An infinite square sheet of Cl, with a cell of 4.3 bohr and model ions

The sheet has two perpendicular axes of 4.3 bohr, and each cell holds Cl at (0, 0, 0), given as two fractions of those axes and a height z in bohr. The atoms are clamped model ions, with Z = 7, r_c = 0.74 for Cl. They repel as point charges, and attract an electron by −Z[erf(2r/r_c + 2) + erf(2r/r_c − 2)]/2r. Electrons, N = 7 per cell, move in all of three-dimensional space with kinetic energy p²/2 and repulsion 1/r (atomic units). Bound the ground-state energy per cell, e, in the limit of large periodic supercells. Then do the same for a second geometry (triangular sheet), with N = 7. That sheet has two axes of 4.4 bohr at 120°, and each cell holds Cl at (0, 0, 0), given as two fractions of those axes and a height z in bohr.

Bounds are rounded outwards (lower ones down, upper ones up). Gaps, percentages and bounds on energy differences come from the printed numbers.

From below. Replace the repulsion by erf(r/s)/r with s = 1.2, which is smaller and has a positive Fourier transform. Its energy then lies above its tangent at any reference charge (Onsager). Neutralize each ion by Gaussian clouds ∝ exp(−r²/w²), with the charges 7 (w = 1.6). The electrons become independent, and a cloud of charge q adds q erf(r/√(w² + s²))/r to its ion's potential, which makes it short-ranged:

r | 0.4 | 0.7 | 1 | 2 | 3
Cl | 2.2 | −0.60 | −2.2 | −0.55 | −0.079

The constants per cell are −N/(s√π) = −3.291 for the electrons' self-energy, −10.794 for the clouds', and 0.414 from the leftover repulsions Σqq′ erfc(d/√(w² + w′² + s²))/d between sites at distance d. They come from these pairs, at unrounded d:

pair | d | number per cell | energy
Cl–Cl | 4.300 | 2 | 0.401
Cl–Cl | 6.081 | 2 | 0.013
others | – | – | 3×10⁻⁵

Neumann walls can only lower the levels, so cut space at a centred slab of thickness 9. Outside it the potential exceeds −0.0024, and electrons that find no lower level are placed at that floor. Each screened ion's potential is negative from the walls on, so adding its mirror images lowers the potential inside and makes it periodic. Those bands are certified with 803 cosine and plane waves, where a Schur complement for the others costs 0.0045, and on 100 k-points, where concavity in k costs 0.037. With both allowances they sum to at least −2.598, and the occupied ones, with all but the farthest waves' part of that complement, are:

band | parity | near k = 0 | sampled range | electrons | energy
1 | even in z | −0.882 | −0.882 to −0.624 | 2 | −1.536
2 | even in z | 0.052 | −0.415 to 0.052 | 1.92 | −0.546
3 | even in z | 0.055 | −0.306 to 0.152 | 0.96 | −0.144
4 | odd in z | −0.279 | −0.279 to −0.039 | 2 | −0.334
The floor takes the other 0.12 of the 7 electrons, with energy −0.0003. The energies total −2.560. Concavity, the farthest waves and rounding take off another 0.038.

From above. Take Bloch orbitals that vanish on the walls (742 waves, periodic parts frozen around each of 36 k-points). Confining the electric field to the slab can only raise its energy (Thomson), which bounds the electrostatics by an Ewald sum over mirror images, whose cores only repel. The freezing damps exchange at separation r by no more than a factor 1 − (r/14)², and what lies beyond is negative and dropped.

trial state | kinetic | ions and Hartree ≤ | exchange ≤ | e ≤ | time
unpolarized | 5.080 | −16.306 | −2.501 | −13.72 | 4 s

The lower bound depends on the clouds as follows, each with its own s. The sums list the three constants in the order above, and gaps are relative to the trial state's exchange energy.

clouds | s | constants + bands | e ≥ | gap to −13.72, over 2.501 | time
points (w = 0) | 2 | −1.975 − 13.823 + 0.054 − 2.598 | −18.35 | 185% | 0.4 s
7 (w = 1.6) | 1.2 | −3.291 − 10.794 + 0.414 − 2.598 | −16.27 | 102% | 0.4 s

At fixed clouds, s trades two losses, measured here in the best trial state: the dropped repulsion erfc(r/s)/r, mirror images included, and the energy of the density's fluctuations about its mean.

s | dropped repulsion | fluctuations | constants + bands | e ≥
0.54 | 0.198 | 4.99 | −7.314 − 11.884 + 0.207 − 0.792 | −19.79
0.84 | 0.490 | 2.56 | −4.702 − 11.454 + 0.274 − 1.291 | −17.18
1.2 | 1.02 | 1.40 | −3.291 − 10.794 + 0.414 − 2.598 | −16.27
1.5 | 1.61 | 0.930 | −2.633 − 10.183 + 0.597 − 4.210 | −16.43
1.8 | 2.30 | 0.657 | −2.194 − 9.561 + 0.856 − 6.037 | −16.94

The walls can also be moved in. The spreads are the electrons' uncertified rms z.

slab | potential outside ≥ | e ≥ (Neumann) | spread | e ≤ (Dirichlet) | spread
5 | −0.23 | −16.79 | some at the floor | −13.19 | 0.954
7 | −0.028 | −16.32 | some at the floor | −13.66 | 1.10
9 | −0.0024 | −16.27 | some at the floor | −13.72 | 1.15

So −16.27 ≤ e ≤ −13.72, a gap of 0.364 per electron. Per cell it is 102% of the trial exchange energy and 19% of the upper bound's size. Narrowing the slab to 5 costs 0.52 below and 0.53 above, and there the proved floor outside, which is not sharp, limits the Fermi level. At s = 1.2 the two losses make up 40.0% and 54.9% of the gap, and the band sum's allowances 1.6%, which leaves 3.5% for the rest.

The second sheet. With s = 1.2 and the clouds 7 (w = 1.6), the pair terms include 0.505 from 3 Cl–Cl at 4.400. In a slab of 9, the floor outside is −0.0025 and the bands fill to −0.0129:

band | parity | near k = 0 | sampled range | electrons | energy
1 | even in z | −0.929 | −0.929 to −0.669 | 2 | −1.570
2 | even in z | 0.041 | −0.461 to 0.050 | 1.82 | −0.562
3 | even in z | 0.174 | −0.356 to 0.174 | 1.18 | −0.165
4 | odd in z | −0.311 | −0.311 to −0.073 | 2 | −0.351
The energies total −2.648. Concavity, the farthest waves and rounding take off another 0.022.

trial state | kinetic | ions and Hartree ≤ | exchange ≤ | e ≤ | time
unpolarized | 5.150 | −16.322 | −2.505 | −13.67 | 5 s

clouds | s | constants + bands | e ≥ | gap to −13.67, over 2.505 | time
points (w = 0) | 2 | −1.975 − 13.823 + 0.062 − 2.670 | −18.41 | 189% | 0.5 s
7 (w = 1.6) | 1.2 | −3.291 − 10.794 + 0.506 − 2.670 | −16.25 | 103% | 0.5 s

s | dropped repulsion | fluctuations | constants + bands | e ≥
0.54 | 0.203 | 4.98 | −7.314 − 11.884 + 0.250 − 0.800 | −19.75
0.84 | 0.506 | 2.57 | −4.702 − 11.454 + 0.332 − 1.320 | −17.15
1.2 | 1.07 | 1.40 | −3.291 − 10.794 + 0.506 − 2.670 | −16.25
1.5 | 1.69 | 0.937 | −2.633 − 10.183 + 0.733 − 4.368 | −16.46
1.8 | 2.45 | 0.666 | −2.194 − 9.561 + 1.053 − 6.313 | −17.02

slab | potential outside ≥ | e ≥ (Neumann) | spread | e ≤ (Dirichlet) | spread
5 | −0.24 | −16.78 | some at the floor | −13.13 | 0.951
7 | −0.029 | −16.30 | some at the floor | −13.61 | 1.09
9 | −0.0025 | −16.25 | 1.15 | −13.67 | 1.15

So −16.25 ≤ e ≤ −13.67, a gap of 0.369 per electron. Per atom, the second energy minus the first lies between −2.53 and 2.60, though the upper bounds alone differ by 0.05.